Exactly solvable pieces for the SU(4) Heisenberg model on the tetragonal lattice, J = (1, 2/3)

SU(4) spins, each with four colours, sit on the infinite tetragonal lattice (square layers in a simple stack). Its 3D cell has one site (A), and A(1,0,0) is A shifted by (1,0,0) cells. Each cell's three bonds form two symmetry classes:
class 1, J₁ = 1: A–A(1,0,0), A–A(0,1,0) (in a layer, making sheets)
class 2, J₂ = 2/3: A–A(0,0,1) (between layers, making chains)
H = Σ J Pᵢⱼ counts each bond once, and Pᵢⱼ swaps two sites' colours. Bound the ground-state energy per site, e.

Decimal bounds are rounded outwards (lower ones down, upper ones up). Gaps and percentages come from the printed numbers.

Let pₖ be the mean of ⟨P⟩ over class k. The classes have 2 and 1 bonds per site, so e = 2p₁ + (2/3)p₂. An operator inequality on a small piece, averaged over its symmetry copies, constrains p₁ and p₂ in any state. Minimizing e under such constraints gives a lower bound. A piece's sites are numbered as listed. The sum C of all swaps within a set equals Σ (column − row) over the boxes of its Young diagram, which has at most four rows, and subsets' diagrams combine by the Littlewood–Richardson rule. Diagrams are given by row lengths, in the order of the C terms.

Single bonds allow −1 ≤ p₁, p₂ ≤ 1, so e ≥ −8/3, with the optimum p = (−1, −1).

Stars.
(a) On the four-arm star {A, A(1,0,0), A(−1,0,0), A(0,1,0), A(0,−1,0)}, P₁₂+P₁₃+P₁₄+P₁₅ = C(1…5) − C(2…5) has minimum −3, at [2,1³] [2,1,1] (C = −5, −2), and next −2, for example at [2,2,1] [2,2] (C = −2, 0). Its four bonds of class 1 give 4p₁ ≥ −3, which the last optimum's −4 violates.
(b) On the six-arm star {A, A(1,0,0), A(−1,0,0), A(0,1,0), A(0,−1,0), A(0,0,1), A(0,0,−1)}, P₁₂+P₁₃+P₁₄+P₁₅+P₁₆+P₁₇ = C(1…7) − C(2…7) has minimum −3, at [2³,1] [2³] (C = −6, −3), [3,2,1,1] [3,2,1] (C = −3, 0) and [4,1³] [4,1,1] (C = 0, 3), and next −2. Its bonds 1–2, 1–3, 1–4, 1–5 (class 1) and 1–6, 1–7 (class 2) give 4p₁ + 2p₂ ≥ −3, which the last optimum's −6 violates.
By (a) and (b), e = (1/6)(4p₁) + (1/3)(4p₁ + 2p₂) ≥ −1/2 − 1 = −3/2, now at p = (−3/4, 0).

Complete multipartite pieces gain nothing, as p = (−3/4, 0) still satisfies both inequalities kept for these pieces: 4p₁ ≥ −4, from equal weights on the square {A, A(1,1,0), A(1,0,0), A(0,1,0)} (opposite corners first); and 2p₁ + 2p₂ ≥ −4, from equal weights on the square {A, A(1,0,1), A(1,0,0), A(0,0,1)} (opposite corners first).

Trial states give upper bounds.
A group of n sites, antisymmetrized in n colours, has P = −1 inside. Between groups of n and m sites with s colours in common, ⟨P⟩ = s/(nm).
Colour {A, A(0,−1,0)} with 1,2, {A(0,0,1), A(0,−1,1)} with 3,4, {A(0,1,0), A(0,2,0)} with 3,4 and {A(0,1,1), A(0,2,1)} with 1,2, and repeat by (2,0,0), (1,−2,0) and (0,0,2). Then p₁ = (4 × (−1) + 12 × 0)/16 = −1/4 and p₂ = 0, so e ≤ −1/2 = −0.5.
Colour {A, A(1,0,0), A(0,1,0), A(1,1,0)} with 1,2,3,4, and repeat by (1,1,−1), (1,0,1) and (1,−1,−1). Then p₁ = (4 × (−1) + 4 × 1/4)/8 = −3/8 and p₂ = 1/4, so e ≤ −7/12 < −0.5833.
Random colours have e = 2/3, and the second state gains 5/4 on that.

Each row keeps the pieces above it, except in the last column. Gaps run from the exact fractions above to the −7/12 of the second state, relative to that gain.
pieces added | inequalities kept for these pieces (the strongest for each left side) | e ≥ | gap | e ≥ from these and single bonds
single bonds | 4 | −2.6667 | 167% | −2.6667
stars | 6 | −1.5000 | 73% | −1.5000
complete multipartite pieces | 2 | −1.5000 | 73% | −2.6667
Of the inequalities kept in all rows together, four aren't printed above, as no bound in the table needs them.

So −1.5000 ≤ e ≤ −0.5833. The second state leaves slack 3/2 in (a) and 2 in (b). Multiplied by 1/6 and 1/3, that is 27% and 73% of the gap of 11/12. With e ≤ −7/12, single bonds and the lettered inequalities force −0.750 ≤ p₁ ≤ 0.042.

Varying J₂ alone needs no new inequality. The bound is then a broken line:
J₂ | optimal p | e ≥
0 to 1 | (−3/4, 0) | −3/2
1 to 2 | (−1/4, −1) | −1/2 − J₂